N-representability conditions along a potential curve: starting from one C–C π bond and two C–H σ bonds of the molecule C=C=CNS with its C1–C2 bond stretched to 1.70 Å

We compare three geometries.
A. The molecule C₃H₅NS (SMILES C=C=CNS, with its heavy atoms numbered from the left), with its C1–C2 bond stretched from 1.29 to 1.70 Å. Bond lengths in Å: C1–H6, C1–H7 1.08.
B. The molecule C₃H₅NS, with its C1–C2 bond stretched from 1.29 to 2.35 Å. Bond lengths in Å: C1–H6, C1–H7 1.08.
C. The molecule C₃H₅NS, with its C1–C2 bond stretched from 1.29 to 2.85 Å. Bond lengths in Å: C1–H6, C1–H7 1.08.

We keep 6 electrons in 6 atom-centred combinations of RHF/6-31G* orbitals, and freeze the other 40. They are 1 = sp(C1→H6), 2 = s(H6), 3 = sp(C1→H7), 4 = s(H7), 5 = p(C1), 6 = p(C2).

H = Σ h_pq E_pq + ½ Σ (pq|rs)(E_pq E_rs − δ_qr E_ps), where E_pq = a_p†a_q + b_p†b_q, and a and b annihilate up and down electrons. Our bounds are for this finite model, defined by these rounded integrals, with h_pq = h_qp, (pq|rs) = (qp|rs) = (rs|pq) and all others zero. Repulsion integrals under 8 were replaced by their mean field. All energies are in millihartree. H leaves out the nuclear repulsion and the frozen electrons' energy, which change with the geometry, so only the gaps can be compared between geometries. Each integral is given at A/B/C.
h11 = −2802/−2939/−2984, h22 = −2082/−2161/−2184, h33 = −2802/−2939/−2984, h44 = −2082/−2161/−2184, h55 = −2521/−2609/−2657, h66 = −1555/−1085/−859, h12 = −425/−421/−412, h13 = −107/−108/−113, h14 = −66/−78/−80, h15 = 1/18/1, h16 = 1/0/0, h23 = −66/−78/−80, h24 = −59/−58/−57, h25 = 2/12/1, h26 = 0/2/0, h34 = −425/−421/−413, h35 = 2/18/1, h36 = −1/0/0, h45 = 0/11/1, h46 = 1/2/0, h56 = −27/−25/−19
(11|11) = 818/815/813, (11|22) = 505/499/497, (11|33) = 624/587/579, (11|44) = 366/351/349, (11|55) = 578/564/568, (11|66) = 273/212/178, (22|22) = 815/813/813, (22|33) = 366/352/348, (22|44) = 257/256/256, (22|55) = 365/361/364, (22|66) = 205/166/144, (33|33) = 818/815/813, (33|44) = 505/499/497, (33|55) = 578/564/568, (33|66) = 273/212/178, (44|44) = 815/813/814, (44|55) = 365/361/364, (44|66) = 205/166/144, (55|55) = 556/545/542, (55|66) = 286/218/179, (66|66) = 595/610/617
(12|12) = 14/12/12, (13|13) = 53/34/29, (14|14) = 8/9/10, (15|15) = 66/69/73, (23|23) = 8/9/10, (34|34) = 14/12/12, (35|35) = 66/69/73
(11|12) = 9/8/0, (11|13) = 15/0/0, (11|14) = 30/37/39, (11|34) = −21/−18/−18, (11|35) = 0/15/0, (11|56) = −22/−9/0, (22|12) = 21/14/12, (22|13) = 15/8/0, (22|14) = 17/19/19, (22|23) = −29/−34/−37, (22|24) = −8/−9/−10, (22|25) = 0/9/0, (22|34) = −8/0/0, (22|35) = 0/8/0, (22|56) = −8/0/0, (33|12) = −21/−18/−18, (33|13) = 15/0/0, (33|15) = 0/15/0, (33|23) = 30/37/39, (33|34) = 9/8/0, (33|56) = −22/−9/0, (44|12) = −8/0/0, (44|13) = 15/8/0, (44|14) = −29/−34/−37, (44|15) = 0/8/0, (44|23) = 18/19/19, (44|24) = −8/−9/−10, (44|34) = 22/14/12, (44|45) = 0/9/0, (44|56) = −8/0/0, (55|13) = 0/0/10, (55|14) = 14/15/15, (55|15) = 0/−19/0, (55|23) = 14/15/15, (55|35) = 0/−19/0, (55|56) = −15/0/0, (66|13) = −21/−10/0, (66|56) = −18/−14/0
(13|15) = 0/11/0, (13|35) = 0/11/0, (15|35) = 33/36/41

We want one set of conditions that bounds the energy E of the lowest singlet well at all three geometries. Which are needed where? The variational 2-RDM (two-electron reduced density matrix) lower bound, or bootstrap, is a semidefinite program. Its unknowns are the one- and two-body moments (expectation values), and it minimizes ⟨H⟩ under conditions that the true state meets. The moments that it finds, the minimizer, need not be those of any state. They can be taken real, and averaged over spin rotations. We start with the sum rules ⟨N⟩ = 6, ⟨E_pq N⟩ = 6⟨E_pq⟩ and ⟨S²⟩ = 0, and with ⟨O†O⟩ ≥ 0 for every O that removes two electrons (the P condition), adds two (Q) or moves one (G). At each step we try further conditions, going on to larger ones, up to a limit, if none gains much. We shortlist them by their results, and from that list keep the cheapest that lowers the largest gap at least three quarters as much as the best.

For orbital 1, say, α1 = a1†a1, β1 = b1†b1, α1′ = 1 − α1, n1 = E11, m1 = 2 − n1, q1 = n1 − 1, S1 is its spin, and z1, s1 and d1 project on zero, single and double occupation. Numbers are computed in floating point unless they are called proved. Proved bounds are rounded outwards. Unproved energies and gains can be off by 1 in their last digit, as we round them so that they add up. Working uses the printed numbers, an expectation value given without working uses the unrounded moments, and a 0 may be a small number rounded.

The upper bounds come from trial states. Their main configurations are given as the number of electrons in each orbital, with their weights rounded down.
At A, the lowest singlet eigenvector is at −9783.610, with 111111 25.0%, 112011 12.2%, 201111 12.2%, 021111 6.1%, 110211 6.1%, 111120 5.7%.
At B, the lowest singlet eigenvector is at −10249.503, with 111120 27.8%, 201120 13.4%, 112020 13.3%, 110220 6.9%, 021120 6.9%, 202020 5.7%.
At C, the lowest singlet eigenvector is at −10451.620, with 111120 32.4%, 112020 16.4%, 201120 16.3%, 021120 7.6%, 110220 7.6%, 202020 7.3%.

Step 1. P, Q and G leave gaps of 5.123, 2.683 and 1.115.

We look at A. We show a few of the moments, rounded, in units of 10⁻⁴. We mostly pick ones that differ a lot from the trial state's, or that a test below depends on.
moment | meaning | trial state | minimizer
S1·S2 | spin correlation of sp(C1→H6) and s(H6) | −4294 | −4365
S1·S5 | spin correlation of sp(C1→H6) and p(C1) | 223 | 299
S1·S6 | spin correlation of sp(C1→H6) and p(C2) | −240 | −314
S3·S4 | spin correlation of sp(C1→H7) and s(H7) | −4293 | −4364
S3·S5 | spin correlation of sp(C1→H7) and p(C1) | 223 | 299
S4·S6 | spin correlation of s(H7) and p(C2) | 223 | 298
E31 | an electron from sp(C1→H6) to sp(C1→H7) | 63 | 54
Against the trial state, the minimizer changes the terms of H that move no electrons by −7.74. Among the others, it saves most on moving an electron from sp(C1→H6) to sp(C1→H7) (−0.96), then a pair from sp(C1→H6) to sp(C1→H7) (−0.56), then two electrons from sp(C1→H6) and sp(C1→H7) to p(C1) (−0.35).

To find the numbered tests, we scan thousands of simple inequalities at the minimizer, and pick a few that it breaks, favouring short ones with a large estimated gain.

Erdahl's T1 condition is ⟨O†O + OO†⟩ ≥ 0 for any sum O of products of three annihilators. The three-body terms cancel.
(1) This tests the amplitude for moving an electron from sp(C1→H6) to sp(C1→H7) with the T1 operators u = a3a4b6, v = b1a4a6 and w = b3a4a6, writing (u,v) for ⟨u†v + vu†⟩.
(u,u) = ⟨α3α4β6 + α3′α4′β6′⟩ = ⟨¼ + ¼ q3q4 + ¼ q3q6 + ¼ q4q6 + ⅓ S3·S4 − ⅓ S3·S6 − ⅓ S4·S6⟩ = 2500 + ¼(−4169) + ¼(19) + ¼(−18) + ⅓(−4364) − ⅓(−314) − ⅓(298) ≈ 8.7
(v,v) = ⟨β1α4α6 + β1′α4′α6′⟩ = ⟨¼ + ¼ q1q4 + ¼ q1q6 + ¼ q4q6 − ⅓ S1·S4 − ⅓ S1·S6 + ⅓ S4·S6⟩ = 2500 + ¼(31) + ¼(20) + ¼(−18) − ⅓(−40) − ⅓(−314) + ⅓(298) ≈ 2726
(w,w) = ⟨β3α4α6 + β3′α4′α6′⟩ = ⟨¼ + ¼ q3q4 + ¼ q3q6 + ¼ q4q6 − ⅓ S3·S4 − ⅓ S3·S6 + ⅓ S4·S6⟩ = 2500 + ¼(−4169) + ¼(19) + ¼(−18) − ⅓(−4364) − ⅓(−314) + ⅓(298) ≈ 3117
(u,v) = ⟨−a3†b6†b1a6⟩ = ⟨−⅙ E31 − ⅙ E31q6 − ⅓ E61E36⟩ = −⅙(54) − ⅙(−39) − ⅓(340) ≈ −116
(u,w) = ⟨−a3†b6†b3a6⟩ = ⟨⅔ S3·S6⟩ = ⅔(−314) ≈ −209
(v,w) = ⟨−b3†b1 + b3†b1α4 + b3†b1α6⟩ = ⟨⅙ E31 + ⅓ E31q4 + ⅓ E31q6 + ⅙ E41E34 + ⅙ E61E36⟩ = ⅙(54) + ⅓(−52) + ⅓(−39) + ⅙(−95) + ⅙(340) = 19.5
For O = 20u + v + w, (O,O) = 400(8.7) + 2726 + 3117 + 40(−116) + 40(−209) + 2(19.5) = −3638, which is impossible. The trial state gives 3077. Mixing in 3638/6715 ≈ 54% of the trial state would repair it, so alone it can close at most that much of the gap.

(2) An odd number of electrons in sp(C1→H6), s(H6) and p(C2) leaves a net spin. With Y = q1 + q2 − q6 and T = S1 + S2 + S6, Y + 2Tz is odd, so its square is at least 1, and averaging over rotations gives 3Y² + 4T² ≥ 3.
⟨Y²⟩ = ⟨3 − s1 − s2 − s6 + 2 q1q2 − 2 q1q6 − 2 q2q6⟩ = 30000 − 5829 − 5831 − 7610 + 2(−4169) − 2(20) − 2(−20) = 2392
⟨T²⟩ = ⟨¾ s1 + ¾ s2 + ¾ s6 + 2 S1·S2 + 2 S1·S6 + 2 S2·S6⟩ = ¾(5829) + ¾(5831) + ¾(7610) + 2(−4365) + 2(−314) + 2(297) = 5688.5
⟨3Y² + 4T² − 3⟩ = 3(2392) + 4(5688.5) − 30000 = −70, which is impossible. The trial state gives 74. So alone it can close at most 70/144 ≈ 49% of the gap.

We look at B.
moment | meaning | trial state | minimizer
d6 | p(C2) doubly occupied | 12 | 10
m5n6 | holes in p(C1) times electrons in p(C2) | 1656 | 1824
S1·S4 | spin correlation of sp(C1→H6) and s(H7) | −9 | 28
S2·S3 | spin correlation of s(H6) and sp(C1→H7) | −9 | 28
E65 | an electron from p(C1) to p(C2) | 5343 | 5454
Against the trial state, the minimizer changes the terms of H that move no electrons by −0.72. Among the others, it saves most on moving an electron from p(C1) to p(C2) (−1.02), then two electrons from p(C1) to sp(C1→H6) and sp(C1→H7) (−0.99).

(3) This tests a diagonal element of T1 on p(C1) and p(C2), with u = a5a6b6.
(u,u) = ⟨α5α6β6 + α5′α6′β6′⟩ = ⟨½ m5 + d6 − ½ m5n6⟩ = ½(1788) + 10 − ½(1824) = −8, which is impossible. The trial state gives 11.6.

We look at C.
moment | meaning | trial state | minimizer
z5 | p(C1) empty | 15 | 27
S1·S4 | spin correlation of sp(C1→H6) and s(H7) | 11 | 63
S2·S3 | spin correlation of s(H6) and sp(C1→H7) | 11 | 63
S5·S6 | spin correlation of p(C1) and p(C2) | −95 | −112
E15E35 | electrons from p(C1) to sp(C1→H6) and from p(C1) to sp(C1→H7) | −139 | −219
Against the trial state, the minimizer changes the terms of H that move no electrons by +0.18. Among the others, it saves most on moving two electrons from p(C1) to sp(C1→H6) and sp(C1→H7) (−0.65), then an electron from p(C1) to p(C2) (−0.32), then an electron from sp(C1→H6) to sp(C1→H7) (−0.20).

(4) The spin of p(C2) can couple to p(C1) only while that holds one electron, and S5·S6 is −¾ in a singlet and ¼ in a triplet. So S5·S6 ≥ −¾ s5.
⟨¾ s5 + S5·S6⟩ = ¾(143) + (−112) = −4.75, which is impossible. The trial state gives 0.5.

T2 is like T1, but for products of a creator followed by two annihilators. T2′ extends T2 by letting each of its two squares add its own single annihilators, on any of the same orbitals, to O. Braces limit O to some orbitals. Three sets in braces give the orbitals for each of O's three factors. We can ask that a few orbitals have a positive reduced density matrix, with only the electron numbers and spins that the other orbitals can complete. Its higher moments are new unknowns, shared with any other condition on those orbitals.
A condition's cost is its number of Lagrange multipliers: one for an equation or inequality, and r(r + 1)/2 for each spin block with r rows, which makes 2034 for P, Q and G. Its gain is the rise in the bound when we add it and solve again.
To search for good orbitals for a type of condition, we estimate the gains of many choices at one geometry, solve with up to three of the most promising, and list the best at that geometry. Other candidates may just take the orbitals of a numbered test. In all we solve with 23 conditions, and list 13.
condition | cost | gain at A | gain at B | gain at C | largest gap
(1) alone | 1 | 0.270 | 0.000 | 0.000 | 4.853
(2) alone | 1 | 0.082 | 0.005 | 0.000 | 5.041
T1 on {5}{6}{6} | 1 | 0.014 | 0.062 | 0.000 | 5.109
density matrix of {5,6} | 15 | 0.019 | 0.063 | 0.044 | 5.104
(4) for every choice of orbitals | 30 | 0.000 | 0.003 | 0.043 | 5.123
(2) for every choice of orbitals | 60 | 0.184 | 0.014 | 0.000 | 4.939
T2′ on {1,2} | 81 | 0.000 | 0.000 | 0.000 | 5.123
density matrix of {1,2,6} | 105 | 0.712 | 0.095 | 0.000 | 4.411
density matrix of {2,3,4} | 105 | 0.524 | 0.162 | 0.261 | 4.599
T1 on {1,3,4,6} | 220 | 0.556 | 0.072 | 0.012 | 4.567
T2 on {2,4,5,6}†{4}{1,3,4} | 246 | 0.944 | 0.055 | 0.000 | 4.179
T2 on {5,6}†{2,3}{1,2,4} | 308 | 1.715 | 0.142 | 0.044 | 3.408
T1 on {3,5}{1,3,5}{2,4,6} | 345 | 2.679 | 0.624 | 0.310 | 2.444
We keep T1 on {3,5}{1,3,5}{2,4,6}, and the gaps become 2.444, 2.059 and 0.805.

Step 2. The largest gap is at A.
moment | meaning | trial state | minimizer
q5 | excess electrons in p(C1) | 973 | 1015
S1·S4 | spin correlation of sp(C1→H6) and s(H7) | −64 | −28
S2·S3 | spin correlation of s(H6) and sp(C1→H7) | −64 | −28
E31 | an electron from sp(C1→H6) to sp(C1→H7) | 63 | 129
E61E52 | electrons from sp(C1→H6) to p(C2) and from s(H6) to p(C1) | 93 | 157

(5) This tests the amplitude for moving two electrons from sp(C1→H6) and s(H6) to p(C1) and p(C2) with the T1 operators u = a5a6b6, v = a1a2b6 and w = a3a4b6.
(u,u) = ⟨α5α6β6 + α5′α6′β6′⟩ = ⟨½ − ½ s6 + ½ q5q6⟩ = −1, which is already impossible
(v,v) = ⟨α1α2β6 + α1′α2′β6′⟩ = ⟨¼ + ¼ q1q2 + ¼ q1q6 + ¼ q2q6 + ⅓ S1·S2 − ⅓ S1·S6 − ⅓ S2·S6⟩ = 20
(w,w) = ⟨α3α4β6 + α3′α4′β6′⟩ = ⟨¼ + ¼ q3q4 + ¼ q3q6 + ¼ q4q6 + ⅓ S3·S4 − ⅓ S3·S6 − ⅓ S4·S6⟩ = 18
(u,v) = ⟨a5†a6†a2a1⟩ = ⟨⅙ E51E62 − ⅙ E61E52⟩ = −6
(u,w) = ⟨a5†a6†a4a3⟩ = ⟨⅙ E53E64 − ⅙ E63E54⟩ = −5
(v,w) = ⟨a3†a4†a2a1⟩ = ⟨⅙ E31E42 − ⅙ E41E32⟩ = −1
For O = 4u + v + w, (O,O) = 16(−1) + 20 + 18 + 8(−6) + 8(−5) + 2(−1) = −68, which is impossible. The trial state gives 5.6.

(6) X = q5 + q6, the electrons in p(C1) and p(C2) less 2, takes integer values, so X² ≥ X.
⟨X⟩ = ⟨q5 + q6⟩ = 1015 + (−992) = 23
⟨X²⟩ = ⟨2 − s5 − s6 + 2 q5q6⟩ = 20000 − 7555 − 7565 + 2(−2437) = 6
⟨½X(X − 1)⟩ = ½(6) − ½(23) = −8.5, which is impossible. The trial state gives 4.8.

We solve with 24 conditions, and list 12.
condition | cost | gain at A | gain at B | gain at C | largest gap
(5) alone | 1 | 0.131 | 0.005 | 0.000 | 2.313
density matrix of {5,6} | 15 | 0.052 | 0.001 | 0.000 | 2.392
T2′ on {5,6}†{1}{2} | 81 | 0.006 | 0.000 | 0.000 | 2.438
T2′ on {1,2} | 81 | 0.000 | 0.000 | 0.000 | 2.444
T1 on {1,3}{1,4}{1,2,4} | 101 | 0.252 | 0.085 | 0.018 | 2.192
T1 on {6}{1,3,5}{2,4,6} | 141 | 0.150 | 0.021 | 0.000 | 2.294
T2 on {1,2}†{1,2}{5,6} | 172 | 0.244 | 0.019 | 0.000 | 2.200
density matrices of {1,2,3}, {1,2,5} and {1,2,6} | 315 | 0.326 | 0.156 | 0.132 | 2.118
density matrices of {1,2,3}, {1,2,4} and {2,3,4} | 315 | 0.185 | 0.107 | 0.290 | 2.259
T2′ on {5,6}†{1,2}{5,6} | 336 | 0.000 | 0.037 | 0.026 | 2.444
T2 on {1,2,3,4}†{1,2}{5,6} | 664 | 0.426 | 0.077 | 0.006 | 2.018
T1 on {1,2,3,4,5} | 875 | 0.878 | 1.082 | 0.599 | 1.566
We keep T1 on {1,2,3,4,5}, and the gaps become 1.566, 0.977 and 0.206.

Step 3. The largest gap is at A.
moment | meaning | trial state | minimizer
S1·S3 | spin correlation of sp(C1→H6) and sp(C1→H7) | 62 | 30
S1·S4 | spin correlation of sp(C1→H6) and s(H7) | −64 | −29
S2·S3 | spin correlation of s(H6) and sp(C1→H7) | −64 | −29
E31 | an electron from sp(C1→H6) to sp(C1→H7) | 63 | 85
E51² | a pair from sp(C1→H6) to p(C1) | −40 | −69

We solve with 18 conditions, and list 8.
condition | cost | gain at A | gain at B | gain at C | largest gap
T1 on {1}{1,5}{2,4,6} | 51 | 0.172 | 0.000 | 0.000 | 1.394
density matrices of {1,2,6}, {1,5,6} and {3,4,6} | 315 | 0.063 | 0.000 | 0.005 | 1.503
T2′ on {5,6}†{3,4}{1,2,3} | 650 | 0.065 | 0.000 | 0.000 | 1.501
T2 on {1,2,3,4}†{1,2}{5,6} | 664 | 0.179 | 0.013 | 0.004 | 1.387
T1 on {5,6}{2,3,6}{1,2,4,6} | 735 | 0.320 | 0.297 | 0.037 | 1.246
T1 on {1,2,3,5,6} | 875 | 0.278 | 0.143 | 0.005 | 1.288
density matrices of {1,2,5,6} and {2,3,4,5} | 1720 | 0.465 | 0.472 | 0.081 | 1.101
T2 on {1,2,3,4,6}†{1,2}{2,5,6} | 1865 | 0.267 | 0.039 | 0.005 | 1.299
We keep the density matrices of {1,2,5,6} and {2,3,4,5}, and the gaps become 1.101, 0.505 and 0.125.

Step 4. The largest gap is at A.
moment | meaning | trial state | minimizer
S1·S3 | spin correlation of sp(C1→H6) and sp(C1→H7) | 62 | 49
S1·S4 | spin correlation of sp(C1→H6) and s(H7) | −64 | −51
S2·S3 | spin correlation of s(H6) and sp(C1→H7) | −64 | −51
E31 | an electron from sp(C1→H6) to sp(C1→H7) | 63 | 76
E51E53 | electrons from sp(C1→H6) to p(C1) and from sp(C1→H7) to p(C1) | −26 | −53

We solve with 10 conditions, and list 4.
condition | cost | gain at A | gain at B | gain at C | largest gap
density matrix of {1,2,3} | 105 | 0.015 | 0.002 | 0.006 | 1.086
T2′ on {1,2,3} | 606 | 0.000 | 0.000 | 0.000 | 1.101
T2 on {1,2,3,4}†{5,6}{1,2,4} | 1476 | 0.185 | 0.001 | 0.000 | 0.916
T1 on {4,5,6}{1,2,4,6}{2,3,4,5,6} | 1730 | 0.376 | 0.141 | 0.014 | 0.725
We keep T1 on {4,5,6}{1,2,4,6}{2,3,4,5,6}, and the gaps become 0.725, 0.364 and 0.111.

Step 5. The largest gap is at A.
moment | meaning | trial state | minimizer
q1q5 | excess electrons in sp(C1→H6) times excess electrons in p(C1) | −11 | −25
q3q5 | excess electrons in sp(C1→H7) times excess electrons in p(C1) | −10 | −24
q4q6 | excess electrons in s(H7) times excess electrons in p(C2) | −10 | −24
E31 | an electron from sp(C1→H6) to sp(C1→H7) | 63 | 71
E51² | a pair from sp(C1→H6) to p(C1) | −40 | −54

Doublet or quartet limits O to that spin.
We solve with 13 conditions, and list 8.
condition | cost | gain at A | gain at B | gain at C | largest gap
density matrices of {1,2,3}, {1,2,4}, {1,3,4} and {1,3,5} | 420 | 0.004 | 0.005 | 0.017 | 0.721
T1 on {3,5,6}{4,5,6}{2,3,4,6} | 650 | 0.011 | 0.000 | 0.000 | 0.714
density matrix of {1,2,3,5} | 860 | 0.157 | 0.196 | 0.080 | 0.568
T2′ on {1,2,3,4,5,6}†{5,6}{2,5,6} | 2001 | 0.003 | 0.000 | 0.000 | 0.722
all of T1 | 2695 | 0.194 | 0.083 | 0.020 | 0.531
T2′ on {1,2,3,5} | 2928 | 0.045 | 0.068 | 0.009 | 0.680
quartet T2 | 4095 | 0.165 | 0.107 | 0.046 | 0.560
T2 on {1,2,3,4,5,6}†{1,3,5,6}{1,4,5,6} | 11421 | 0.145 | 0.028 | 0.008 | 0.580
We keep the density matrix of {1,2,3,5}, and the gaps become 0.568, 0.168 and 0.031.

The non-parallelity error, the largest gap less the smallest, has gone from 4.008 to 0.537. For comparison, P, Q and G would leave 0.703, 0.380 and 0.124 with all of T1 at a cost of 2695, or 0.046, 0.034 and 0.005 with all of T2′ at a cost of 30201.

For the conditions that we kept, the Lagrange multipliers write H as a constant plus terms with nonnegative expectation values (a sum-of-squares certificate, too long to print). Rounding them and the trial states, checking in exact arithmetic and rounding the result outwards proves −9784.179 ≤ E(A) ≤ −9783.610, −10249.673 ≤ E(B) ≤ −10249.503 and −10451.652 ≤ E(C) ≤ −10451.619.
Evaluating the certificate in the trial state shows where the remaining gap at A is, rounded so as to add up: 0.009 in P, 0.076 in Q, 0.161 in G, 0.093 in T1 on {1,2,3,4,5}, 0.048 in the density matrices of {1,2,5,6} and {2,3,4,5}, 0.166 in T1 on {4,5,6}{1,2,4,6}{2,3,4,5,6} and 0.015 in the density matrix of {1,2,3,5}. The other condition has under 0.001.